CH⁶⁺ at a bond length of 2.5, 4pσ state: a lower bound for an excited state, by cutting at its nodes

An electron moves around two fixed nuclei on the z axis: A, of charge 6, at z = −1.25, and B, of charge 1, at z = 1.25. Its distances are a from A and b from B. In atomic units, without the constant Coulomb energy between A and B,
  H = −∇²/2 + V, with V = −6/a − 1/b.
Use the prolate spheroidal coordinates λ = 2(a + b)/5 and μ = 2(a − b)/5, and let p = λ² − μ², so that λ ≥ 1, −1 ≤ μ ≤ 1 and V = 4μ/p − 28λ/(5p). The eigenfunctions with angular momentum 0 about the axis can be taken to be a function of λ times a function of μ. E is the energy of the one with two nodes in λ and one node in μ, named here by its united-atom limit. Numerically, E ≈ −1.37318 (computed). The task is to prove E ≥ −1.376 without a basis set.

On functions of λ and μ, 3.125p(H + 1.376) acts as the sum of
  L = −(λ² − 1)∂²/∂λ² − 2λ∂/∂λ + 4.3λ² − 17.5λ and
  M = −(1 − μ²)∂²/∂μ² + 2μ∂/∂μ + 12.5μ − 4.3μ².
Let F be L's eigenvalue with two nodes, and G be M's with one node. If −1.376 is replaced by a higher energy, F + G falls, because p > 0, and it vanishes at E. So the claim is that F + G ≥ 0. Numerically F ≈ 0.5880 and G ≈ −0.5425, so the two lower bounds can afford to lose 0.0455 between them.

To bound an eigenvalue with n nodes, cut the range at any n points. Vanishing there is n conditions, so by the min–max principle the eigenvalue is at least the lowest of the pieces' own lowest eigenvalues, for functions that vanish at the cuts. Nothing is lost if the cuts are at the true nodes. By Barta's inequality, a piece's lowest eigenvalue is at least the infimum of w = Lφ/φ, or Mφ/φ, for any smooth φ that is positive inside it. Take φ to be exp(−S) times a factor that vanishes at the cuts, with separate coefficients in S on each piece. Each round works on one variable, and first tries moving its cuts, if any are free to move. If there are none, or that wins back too little of the loss, it adds a term instead. The terms to try are drawn at random from a short list, with some constants sized from the computed mean of λ on its outermost piece. They are judged by the total over the pieces, since moving the cuts can share out a gain. Optimized values are only computed. The losses come from the printed numbers, as does the final percentage, which is rounded up.

A hydrogen-like 4p orbital with this energy has its radial nodes at r ≈ 0.833 and 2.18. At that distance from the axis in the midplane, λ = √(1 + 0.64r²), so first cut at λ = 1.2 and 2.
On 1 ≤ λ ≤ 1.2, with φ = (1.2 − λ) exp(−αλ),
  w = −α²(λ² − 1) + (2α − 17.5)λ + 4.3λ² − 2α(λ² − 1)/(1.2 − λ) + 2λ/(1.2 − λ).
The best choice is α ≈ 2.46, for which inf w ≈ 1.5.
On 1.2 ≤ λ ≤ 2, with φ = (2 − λ)(λ − 1.2) exp(−αλ),
  w = −α²(λ² − 1) + (2α − 17.5)λ + 4.3λ² − (2 + 6.4λ − 6λ²)/((2 − λ)(λ − 1.2)) + 2α(3.2 − 2λ)(λ² − 1)/((2 − λ)(λ − 1.2)).
The best choice is α ≈ 1.75, for which inf w ≈ 3.3.
On λ ≥ 2, with φ = (λ − 2) exp(−αλ),
  w = −α²(λ² − 1) + (2α − 17.5)λ + 4.3λ² + 2α(λ² − 1)/(λ − 2) − 2λ/(λ − 2).
The best choice is α ≈ 1.31, for which inf w ≈ −4.7.

First cut μ at the node of the united atom's spherical harmonic, μ = 0.
On −1 ≤ μ ≤ 0, with φ = −μ exp(−αμ),
  w = 2α(1 − μ²)/μ + 2 − α²(1 − μ²) + (12.5 − 2α)μ − 4.3μ².
The best choice is α ≈ 0.000, for which inf w ≈ −14.8.
On 0 ≤ μ ≤ 1, with φ = μ exp(−αμ),
  w = 2α(1 − μ²)/μ + 2 − α²(1 − μ²) + (12.5 − 2α)μ − 4.3μ².
The best choice is α ≈ 0.839, for which inf w ≈ 8.3.

Round 1. The bounds lose 5.3 on F and 14 on G, so work on G. The lowest piece is −1 ≤ μ ≤ 0. A piece's level rises as it shrinks, so adjust the cut numerically, towards equal bounds. Rounded, the new cut is at μ = −0.82, and inf w on the pieces is −0.748 and −0.795.

Round 2. The bounds lose 5.3 on F and 0.25 on G, so work on F. The lowest piece is λ ≥ 2. A piece's level rises as it shrinks, so adjust the cuts numerically, towards equal bounds. Rounded, the new cuts are at λ = 1.24 and 2.25, and inf w on the pieces is −0.93, −0.69 and −0.85.

Round 3. The bounds lose 1.5 on F and 0.25 on G, so work on F. An attempt to move the cuts gains little. The piece whose bound is furthest below its own computed level is λ ≥ 2.25, where the best S is about 1.3λ, for which w is 112.3, 8.5, −0.7, 7.9 and 66.7 at λ = 2.3, 2.6, 3.2, 4.7 and 7.7. Try another term in S:
  term | inf w on each piece
  ln(5 + λ) | −0.79, −0.41, 0.09
  ln(λ) | −0.80, −0.33, 1.55
  1/(1 + λ) | −0.80, −0.34, 2.18
  ln(1 + λ) | −0.80, −0.37, 0.98
Keep 1/(1 + λ), which has the highest total, so that S = αλ + β/(1 + λ).

Round 4. The bounds lose 1.4 on F and 0.25 on G, so work on F. The lowest piece is 1 ≤ λ ≤ 1.24. A piece's level rises as it shrinks, so adjust the cuts numerically, towards equal bounds. Rounded, the new cuts are at λ = 1.2177 and 2.1596, and inf w on the pieces is 0.474, 0.467 and 0.470.

Round 5. The bounds lose 0.12 on F and 0.25 on G, so work on G. An attempt to move the cut gains little. The piece whose bound is furthest below its own computed level is −0.82 ≤ μ ≤ 1, where the best S is about 2.6μ, for which w is −0.23, −0.78, −0.19, 1.22 and 3.42 at μ = −0.7, −0.3, 0.1, 0.5 and 0.9. Try another term in S:
  term | inf w on each piece
  μ² | −0.735, −0.568
  μ⁴ | −0.736, −0.738
  ln(1 + μ²) | −0.742, −0.559
Keep ln(1 + μ²), which has the highest total, so that S = αμ + β ln(1 + μ²).

Round 6. The bounds lose 0.12 on F and 0.20 on G, so work on G. The lowest piece is −1 ≤ μ ≤ −0.82. A piece's level rises as it shrinks, so adjust the cut numerically, towards equal bounds. Rounded, the new cut is at μ = −0.8217, and inf w on the pieces is −0.599 and −0.594.

Round 7. The bounds lose 0.12 on F and 0.057 on G, so work on F. An attempt to move the cuts gains little. The piece whose bound is furthest below its own computed level is λ ≥ 2.1596, where the best S is about 1.9183λ + 11.4/(1 + λ), for which w is 30.16, 1.51, 0.48, 0.59 and 1.58 at λ = 2.2, 2.5, 3.1, 4.6 and 7.6. Try another term in S:
  term | inf w on each piece
  λ² | 0.486, 0.491, 0.470
  1/λ | 0.485, 0.492, 0.670
  1/(5 + λ) | 0.486, 0.493, 0.626
  ln(5 + λ) | 0.486, 0.492, 0.615
On the unbounded piece, λ² or λ³ would send w to −∞, so neither is ever used there, and the last entry in such a row is just the old bound.
Keep 1/λ, which has the highest total, so that S = αλ + β/(1 + λ) + γ/λ.

Round 8. The bounds lose 0.10 on F and 0.057 on G, so work on F. The lowest piece is 1 ≤ λ ≤ 1.2177. A piece's level rises as it shrinks, so adjust the cuts numerically, towards equal bounds. Rounded, the new cuts are at λ = 1.2165 and 2.1538, and inf w on the pieces is 0.5612, 0.5607 and 0.5595.

Round 9. The bounds lose 0.029 on F and 0.057 on G, so work on G. An attempt to move the cut gains little. The piece whose bound is furthest below its own computed level is −0.8217 ≤ μ ≤ 1, where the best S is about 2.7899μ + 0.213 ln(1 + μ²), for which w is −0.400, −0.563, −0.590, −0.088 and 2.365 at μ = −0.7, −0.3, 0.1, 0.5 and 0.9. Try another term in S:
  term | inf w on each piece
  1/(2 + μ) | −0.589, −0.570
  ln(2 − μ) | −0.589, −0.549
  ln(2 + μ) | −0.589, −0.570
Keep ln(2 − μ), which has the highest total, so that S = αμ + β ln(1 + μ²) + γ ln(2 − μ).

Round 10. The bounds lose 0.029 on F and 0.047 on G, so work on G. The lowest piece is −1 ≤ μ ≤ −0.8217. A piece's level rises as it shrinks, so adjust the cut numerically, towards equal bounds. Rounded, the new cut is at μ = −0.8221, and inf w on the pieces is −0.5543 and −0.5592.

Round 11. The bounds lose 0.029 on F and 0.017 on G, so work on F. An attempt to move the cuts gains little. The piece whose bound is furthest below its own computed level is λ ≥ 2.1538, where the best S is about 1.81903λ + 2.2/(1 + λ) + 4.4/λ, for which w is 7.514, 0.632, 0.599, 0.761 and 9.279 at λ = 2.2, 2.5, 3.1, 4.6 and 7.6. Try another term in S:
  term | inf w on each piece
  λ³ | 0.5626, 0.5625, 0.5595
  1/(5 + λ) | 0.5626, 0.5627, 0.6025
  ln(1 + λ) | 0.5626, 0.5628, 0.5892
Keep 1/(5 + λ), which has the highest total, so that S = αλ + β/(1 + λ) + γ/λ + δ/(5 + λ).

Round 12. The bounds lose 0.025 on F and 0.017 on G, so work on F. The lowest piece is 1 ≤ λ ≤ 1.2165. A piece's level rises as it shrinks, so adjust the cuts numerically, towards equal bounds. Rounded, the new cuts are at λ = 1.21625 and 2.15254, and inf w on the pieces is 0.5785, 0.5785 and 0.5785.

The bounds are now about 0.5785 and −0.5592, whose sum is safely positive. So it is enough to prove F ≥ 0.57 and G ≥ −0.57. On each piece, try subsets of the terms, and keep the fewest that leave room for rounding. Round their coefficients one at a time, optimizing the rest again. With these rounded coefficients, each piece's inequality is one for a polynomial on an interval, and is proved by Bernstein subdivision:
  1 ≤ λ ≤ 1.21625: φ = (1.21625 − λ) exp(−S) with S = 8.948λ − 6.6/(1 + λ) + 300/(5 + λ) gives w ≥ 0.57
  1.21625 ≤ λ ≤ 2.15254: φ = (2.15254 − λ)(λ − 1.21625) exp(−S) with S = 2.0337λ + 0.99/(1 + λ) + 14/(5 + λ) gives w ≥ 0.57
  λ ≥ 2.15254: φ = (λ − 2.15254) exp(−S) with S = 2.022λ − 13.1/(1 + λ) + 8.5/λ + 45/(5 + λ) gives w ≥ 0.57
  −1 ≤ μ ≤ −0.8221: φ = (−0.8221 − μ) exp(−S) with S = 1.968μ − 1.6 ln(2 − μ) gives w ≥ −0.57
  −0.8221 ≤ μ ≤ 1: φ = (0.8221 + μ) exp(−S) with S = 1.99μ + 0.02 ln(1 + μ²) − 1.6 ln(2 − μ) gives w ≥ −0.57
Hence F + G ≥ 0, and E ≥ −1.376, which is within 0.21% of the computed E.